Mean inverse distances in the exact ground state of masses 3, 1 and ∞ and charges −3/4, −1 and 6

In the 3D continuum (ħ = 1), three particles with masses 3, 1 and ∞ and charges −3/4, −1 and 6 have
H = p₁²/6 + p₂²/2 + 3/(4r₁₂) − 9/(2r₁₃) − 6/r₂₃.
E is the bottom of the spectrum, with particle 3 fixed. Bound ⟨1/r₁₂⟩ and ⟨1/r₂₃⟩ in the ground state.

Final and intermediate bounds are rounded outwards (lower ones down, upper ones up), with their coefficients rounded in the safe direction. Percentages come from the printed numbers.

1. A trial state. Any state's mean energy bounds E from above. Put r₁₂ = x + y, r₁₃ = x + z, r₂₃ = y + z, with volume r₁₂r₁₃r₂₃ dx dy dz. For the weight exp(−αx − βy − γz), let Π = αβγ. In units of 1/Π³, the overlap (the integral of 1) is 2(α + β + γ)(αβ + αγ + βγ) − 4Π, and the integral of 1/r₁₂ is 2α²β² + (α + β + γ)Π. By parts, ψ = e^(−F) has ⟨p²⟩ = ⟨∇²F⟩/2. Take ψ = exp(−5r₁₃/2 − r₂₃).
ψ² has (α, β, γ) = (5, 2, 7), Π = 70 and overlap 2·14·59 − 4·70 = 1372. 1/r₁₂ gives 2·10² + 980 = 1180, 1/r₁₃ gives 2·35² + 980 = 3430 and 1/r₂₃ gives 2·14² + 980 = 1372.
Then p₁² gives (5/2)·3430 = 8575 and p₂² gives 1372. The kinetic energy is (1/6)·8575 + (1/2)·1372 = 12691/6 and the net attraction is −(3/4)·1180 + (9/2)·3430 + 6·1372 = 22782.
Multiplying the exponents by λ gives ⟨H⟩ ≤ 1.54167λ² − 16.6049λ. At λ ≈ 5.385, E ≤ −16.6049²/(4·1.54167) ≤ −44.711. That's below the threshold −243/8, so a ground state exists.

2. Bazley's bound. Without 3/(4r₁₂) the ground state is exp(−27r₁₃/2 − 6r₂₃), at −243/8 − 18 = −387/8, and the next level is 27/2 higher. The bare ground state has ⟨r₁₂⟩ = 3/27 + 3/12 − (3·(27/2)² + 7·(27/2)·6 + 3·6²)/(2·(39/2)³) ≤ 0.2788, so by Cauchy–Schwarz 3/(4r₁₂) is at least (3/4)/0.2788 times its projector. That lifts this one state and leaves the next level where it is.
E ≥ −387/8 + min((3/4)/0.2788, 27/2) ≥ −45.685.

3. Varying the repulsion. The ground state is a trial state for H + s/r₁₂, so a lower bound L on that gives s⟨1/r₁₂⟩ ≥ L + 44.711.
s = −0.75: L = −387/8 = −48.375, so ⟨1/r₁₂⟩ ≤ 4.89.
s = −0.375: L = −387/8 + min((3/8)/0.2788, 27/2) ≥ −47.030, so ⟨1/r₁₂⟩ ≤ 6.19.
s = 1.45: L = −387/8 + min(2.2/0.2788, 27/2) ≥ −40.485, so ⟨1/r₁₂⟩ ≥ 2.91.
s = 2.95: L = −387/8 + min(3.7/0.2788, 27/2) ≥ −35.104, so ⟨1/r₁₂⟩ ≥ 3.25.
s = 4.85: L = −387/8 + min(5.6/0.2788, 27/2) = −34.875, so ⟨1/r₁₂⟩ ≥ 2.02.

4. Varying particle 2's attraction. The same works for H + s/r₂₃. For 1s exponents a and b, ⟨r₁₂⟩ = 3/(2a) + 3/(2b) − (3a² + 7ab + 3b²)/(2(a + b)³).
s = −3: the exponent becomes 9 and ⟨r₁₂⟩ ≤ 0.2058; L = −243/8 − 9²/2 + min((3/4)/0.2058, 22.78125) ≥ −67.231, so ⟨1/r₂₃⟩ ≤ 7.51.
s = −1: the exponent becomes 7 and ⟨r₁₂⟩ ≤ 0.2468; L = −243/8 − 7²/2 + min((3/4)/0.2468, 18.375) ≥ −51.837, so ⟨1/r₂₃⟩ ≤ 7.13.
s = 1: the exponent becomes 5 and ⟨r₁₂⟩ ≤ 0.3247; L = −243/8 − 5²/2 + min((3/4)/0.3247, 9.375) ≥ −40.566, so ⟨1/r₂₃⟩ ≥ 4.14.
s = 3: the exponent becomes 3 and ⟨r₁₂⟩ ≤ 0.5157; L = −243/8 − 3²/2 + min((3/4)/0.5157, 3.375) ≥ −33.421, so ⟨1/r₂₃⟩ ≥ 3.76.

5. The virial theorem. The kinetic energy is T = −E ≥ 44.711, and dilating the bare bound −387/8 limits the attraction to 2√((387/8)T). The repulsion is the attraction less 2T, and that limit falls for T > 387/32, so ⟨1/r₁₂⟩ ≤ 2(√((387/8)·44.711) − 44.711)/(3/4) ≤ 4.79.

Result: 3.25 ≤ ⟨1/r₁₂⟩ ≤ 4.79 and 4.14 ≤ ⟨1/r₂₃⟩ ≤ 7.13. The trial state has 4.63 and 5.39, and the widths are 33.3% and 55.5% of those, against 2.2% for the energy. A large basis gives 4.62 and 5.51 (uncertified).

Second case. Three particles with masses 3, 1 and ∞ and charges −3/2, −1 and 6 have
H = p₁²/6 + p₂²/2 + 3/(2r₁₂) − 9/r₁₃ − 6/r₂₃.

1. A trial state. Take ψ = exp(−3r₁₃ − r₂₃/2).
ψ² has (α, β, γ) = (6, 1, 7), Π = 42 and overlap 2·14·55 − 4·42 = 1372. 1/r₁₂ gives 2·6² + 588 = 660, 1/r₁₃ gives 2·42² + 588 = 4116 and 1/r₂₃ gives 2·7² + 588 = 686.
Then p₁² gives 3·4116 = 12348 and p₂² gives (1/2)·686 = 343. The kinetic energy is (1/6)·12348 + (1/2)·343 = 4459/2 and the net attraction is −(3/2)·660 + 9·4116 + 6·686 = 40170.
Multiplying the exponents by λ gives ⟨H⟩ ≤ 1.625λ² − 29.27842λ. At λ ≈ 9.009, E ≤ −29.27842²/(4·1.625) ≤ −131.880. That's below the threshold −243/2, so a ground state exists.

2. Bazley's bound. Without 3/(2r₁₂) the ground state is exp(−27r₁₃ − 6r₂₃), at −243/2 − 18 = −279/2, and the next level is 27/2 higher. The bare ground state has ⟨r₁₂⟩ = 3/54 + 3/12 − (3·27² + 7·27·6 + 3·6²)/(2·33³) ≤ 0.2579, so by Cauchy–Schwarz 3/(2r₁₂) is at least (3/2)/0.2579 times its projector.
E ≥ −279/2 + min((3/2)/0.2579, 27/2) ≥ −133.684.

3. Varying the repulsion. The ground state is a trial state for H + s/r₁₂, so a lower bound L on that gives s⟨1/r₁₂⟩ ≥ L + 131.880.
s = −1.5: L = −279/2 = −139.5, so ⟨1/r₁₂⟩ ≤ 5.08.
s = −0.75: L = −279/2 + min((3/4)/0.2579, 27/2) ≥ −136.592, so ⟨1/r₁₂⟩ ≤ 6.29.
s = 1: L = −279/2 + min(2.5/0.2579, 27/2) ≥ −129.807, so ⟨1/r₁₂⟩ ≥ 2.07.
s = 1.9: L = −279/2 + min(3.4/0.2579, 27/2) ≥ −126.317, so ⟨1/r₁₂⟩ ≥ 2.92.
s = 3.6: L = −279/2 + min(5.1/0.2579, 27/2) = −126, so ⟨1/r₁₂⟩ ≥ 1.63.

4. Varying particle 2's attraction. The same works for H + s/r₂₃.
s = −4: the exponent becomes 10 and ⟨r₁₂⟩ ≤ 0.1624; L = −243/2 − 10²/2 + min((3/2)/0.1624, 37.5) ≥ −162.264, so ⟨1/r₂₃⟩ ≤ 7.60.
s = −2: the exponent becomes 8 and ⟨r₁₂⟩ ≤ 0.1977; L = −243/2 − 8²/2 + min((3/2)/0.1977, 24) ≥ −145.913, so ⟨1/r₂₃⟩ ≤ 7.02.
s = 2: the exponent becomes 4 and ⟨r₁₂⟩ ≤ 0.3804; L = −243/2 − 4²/2 + min((3/2)/0.3804, 6) ≥ −125.557, so ⟨1/r₂₃⟩ ≥ 3.16.

5. The virial theorem. The kinetic energy is T = −E ≥ 131.880, and dilating the bare bound −279/2 limits the attraction to 2√((279/2)T). The repulsion is the attraction less 2T, and that limit falls for T > 279/8, so ⟨1/r₁₂⟩ ≤ 2(√((279/2)·131.880) − 131.880)/(3/2) ≤ 5.01.

Result: 2.92 ≤ ⟨1/r₁₂⟩ ≤ 5.01 and 3.16 ≤ ⟨1/r₂₃⟩ ≤ 7.02. The trial state has 4.33 and 4.50, and the widths are 48.3% and 85.8% of those, against 1.4% for the energy. A large basis gives 4.44 and 4.67 (uncertified).

Third case. Three particles with masses 3, 1 and ∞ and charges −2, −1 and 6 have
H = p₁²/6 + p₂²/2 + 2/r₁₂ − 12/r₁₃ − 6/r₂₃.

1. A trial state. Take ψ = exp(−4r₁₃ − r₂₃/2).
ψ² has (α, β, γ) = (8, 1, 9), Π = 72 and overlap 2·18·89 − 4·72 = 2916. 1/r₁₂ gives 2·8² + 1296 = 1424, 1/r₁₃ gives 2·72² + 1296 = 11664 and 1/r₂₃ gives 2·9² + 1296 = 1458.
Then p₁² gives 4·11664 = 46656 and p₂² gives (1/2)·1458 = 729. The kinetic energy is (1/6)·46656 + (1/2)·729 = 16281/2 and the net attraction is −2·1424 + 12·11664 + 6·1458 = 145868.
Multiplying the exponents by λ gives ⟨H⟩ ≤ 2.79167λ² − 50.0233λ. At λ ≈ 8.959, E ≤ −50.0233²/(4·2.79167) ≤ −224.08. That's below the threshold −216, so a ground state exists.

2. Bazley's bound. Without 2/r₁₂ the ground state is exp(−36r₁₃ − 6r₂₃), at −216 − 18 = −234, and the next level is 27/2 higher. The bare ground state has ⟨r₁₂⟩ = 3/72 + 3/12 − (3·36² + 7·36·6 + 3·6²)/(2·42³) ≤ 0.2545, so by Cauchy–Schwarz 2/r₁₂ is at least 2/0.2545 times its projector.
E ≥ −234 + min(2/0.2545, 27/2) ≥ −226.15.

3. Varying the repulsion. The ground state is a trial state for H + s/r₁₂, so a lower bound L on that gives s⟨1/r₁₂⟩ ≥ L + 224.08.
s = −2: L = −234, so ⟨1/r₁₂⟩ ≤ 4.96.
s = −1: L = −234 + min(1/0.2545, 27/2) ≥ −230.08, so ⟨1/r₁₂⟩ ≤ 6.
s = 0.7: L = −234 + min(2.7/0.2545, 27/2) ≥ −223.40, so ⟨1/r₁₂⟩ ≥ 0.971.
s = 1.4: L = −234 + min(3.4/0.2545, 27/2) ≥ −220.65, so ⟨1/r₁₂⟩ ≥ 2.45.
s = 3.1: L = −234 + min(5.1/0.2545, 27/2) = −220.5, so ⟨1/r₁₂⟩ ≥ 1.15.

4. Varying particle 2's attraction. The same works for H + s/r₂₃.
s = −4: the exponent becomes 10 and ⟨r₁₂⟩ ≤ 0.1573; L = −216 − 10²/2 + min(2/0.1573, 37.5) ≥ −253.29, so ⟨1/r₂₃⟩ ≤ 7.31.
s = −2: the exponent becomes 8 and ⟨r₁₂⟩ ≤ 0.1934; L = −216 − 8²/2 + min(2/0.1934, 24) ≥ −237.66, so ⟨1/r₂₃⟩ ≤ 6.79.
s = 2: the exponent becomes 4 and ⟨r₁₂⟩ ≤ 0.3781; L = −216 − 4²/2 + min(2/0.3781, 6) ≥ −218.72, so ⟨1/r₂₃⟩ ≥ 2.68.

5. The virial theorem. The kinetic energy is T = −E ≥ 224.08, and dilating the bare bound −234 limits the attraction to 2√(234T). The repulsion is the attraction less 2T, and that limit falls for T > 117/2, so ⟨1/r₁₂⟩ ≤ 2(√(234·224.08) − 224.08)/2 ≤ 4.91.

Result: 2.45 ≤ ⟨1/r₁₂⟩ ≤ 4.91 and 2.68 ≤ ⟨1/r₂₃⟩ ≤ 6.79. The trial state has 4.38 and 4.48, and the widths are 56.2% and 91.7% of those, against 0.92% for the energy. A large basis gives 4.02 and 4.12 (uncertified).